Anharmonic zero-point energy of FBCl

In dimensionless normal coordinates q ∈ ℝ³, without rotational and Coriolis terms, model FBCl by H = Σωᵢ(pᵢ² + qᵢ²)/2 + V₃ + V₄ + 0.06Σqᵢ⁶, with pᵢ = −i∂ᵢ. In cm⁻¹, ω₁ = 1320 (B–F stretch), ω₂ = 782 (B–Cl stretch) and ω₃ = 381 (bend), and

V₃ = −83q₁³ − 49q₁²q₂ − 12q₁²q₃ + 63q₁q₂² − 37(q₁q₂q₃ + q₂²q₃) + 23q₁q₃² − 31q₂³ − 3.8q₃³,
V₄ = 7.3q₁⁴ − 3q₁²q₂² + 14q₁²q₂q₃ − 8.8q₁²q₃² − 6.5q₁q₂³ + 2.2q₂⁴ + 1.4q₂²q₃² + 0.48q₃⁴.

These are the leading terms, rounded, of a fit to B3LYP/def2-TZVPP gradients, and the sextic wall is added by hand. Bound the lowest eigenvalue E. All claims are about this model, not about experiment.

Bounds, including any figure marked "at least", are rounded outwards (lower ones down, upper ones up), and the threshold for t is rounded up. Widths and percentages come from the printed numbers.

The wall is needed. Without it, the potential along q = t(1, 0, 1) is 850.5t² − 75.8t³ − 1.02t⁴, negative beyond t = 9.91, so a wave packet moved out there has arbitrarily low energy.

The harmonic ground state has energy 1241.5, plus ¾(7.3 + 2.2 + 0.48) + ¼(−3 − 8.8 + 1.4) = 4.885 from V₄ and 0.3375 from the wall. So E ≤ 1246.7225. At second order, V₃'s mean slopes lower this by 81.5²/2640 + 71²/1564 + 30.2²/762 = 6.936, and its three-quantum states by 2.461 (1.305 from q₁³). The result, 1237.326, is no bound.

For polynomials Wᵢ(q), ‖(∂ᵢ + Wᵢ)ψ‖² ≥ 0 says that pᵢ² ≥ ∂ᵢWᵢ − Wᵢ². So E ≥ L if the potential plus Σωᵢ(∂ᵢWᵢ − Wᵢ²)/2 − L is a sum of squares. A semidefinite program finds W and a Gram matrix of size 20, which are then made exact and checked. The slack is the distance from L to the best upper bound, 1237.434, relative to the 9.29 by which the harmonic state lies above that.

terms in Wᵢ | coefficients | L | slack | time
linear | 12 | 874.3 | 3910% | 100 ms
linear, and qᵢ², qᵢ³ | 18 | 1141.3 | 1030% | 100 ms
any quadratic (without qᵢ³) | 30 | 1082.5 | 1670% | 100 ms
cubic in qᵢ and one other mode | 48 | 1225.4 | 130% | 200 ms
any cubic | 60 | 1236.93 | 5.4% | 200 ms

Ritz's method gives E ≤ 1239.82 with up to 2 quanta (10 states), 1237.444 with up to 4 quanta (35 states) and 1237.434 with up to 6 quanta (84 states). Up to 14 quanta change none of these digits.

The last certificate's largest terms are

W₁ ≈ 0.999q₁ − 0.063q₁² − 0.045 − 0.025q₁q₂ + 0.02q₂²
W₂ ≈ 1.001q₂ − 0.061 + 0.046q₁q₂ − 0.039q₂² − 0.037q₂q₃
W₃ ≈ 0.998q₃ − 0.06 + 0.025q₁q₃ − 0.021q₂² − 0.017q₁q₂

To first order, −83q₁³ calls for 3·(−83)/3960 = −0.063 as the coefficient of q₁² in W₁; the optimum has −0.063. The dual program is a relaxation: it minimizes the energy over moments of q that obey just these inequalities. The next table gives the fall in L when one Wᵢ alone is kept linear, and uncertified moments for linear W / cubic W / the best Ritz state.

mode | loss | ⟨q⟩ | ⟨q²⟩ | ⟨q⁴⟩
1 (1320) | 120 | −0.007 / 0.062 / 0.062 | 0.675 / 0.511 / 0.510 | 24.25 / 0.71 / 0.79
2 (782) | 54 | 0.008 / 0.091 / 0.091 | 0.786 / 0.513 / 0.512 | 30.91 / 0.76 / 0.80
3 (381) | 2.6 | 0.087 / 0.080 / 0.080 | 0.893 / 0.510 / 0.509 | 37.61 / 0.79 / 0.78

Of the first row's slack, the second row (one-mode terms) removes 74%, and the fourth (those and pairs of modes) 97%. For this model of FBCl, 1236.93 ≤ E ≤ 1237.434, a width of 0.041% of E. The harmonic value 1241.5 is too high by at least 4.0, and the second-order one is not excluded. With the wall raised from 0.06, the same methods give [1237.52, 1238.17] (width 0.65) at 0.18 and [1239.0, 1240.7] (width 1.7) at 0.6.

Gaps and ratios use the printed bounds unless stated. Intermediate decimals and uncertified values are each rounded from full precision, but the second-order result uses the printed terms. The final lower bound is the row 'any cubic', and needs its whole certificate, not just the terms printed.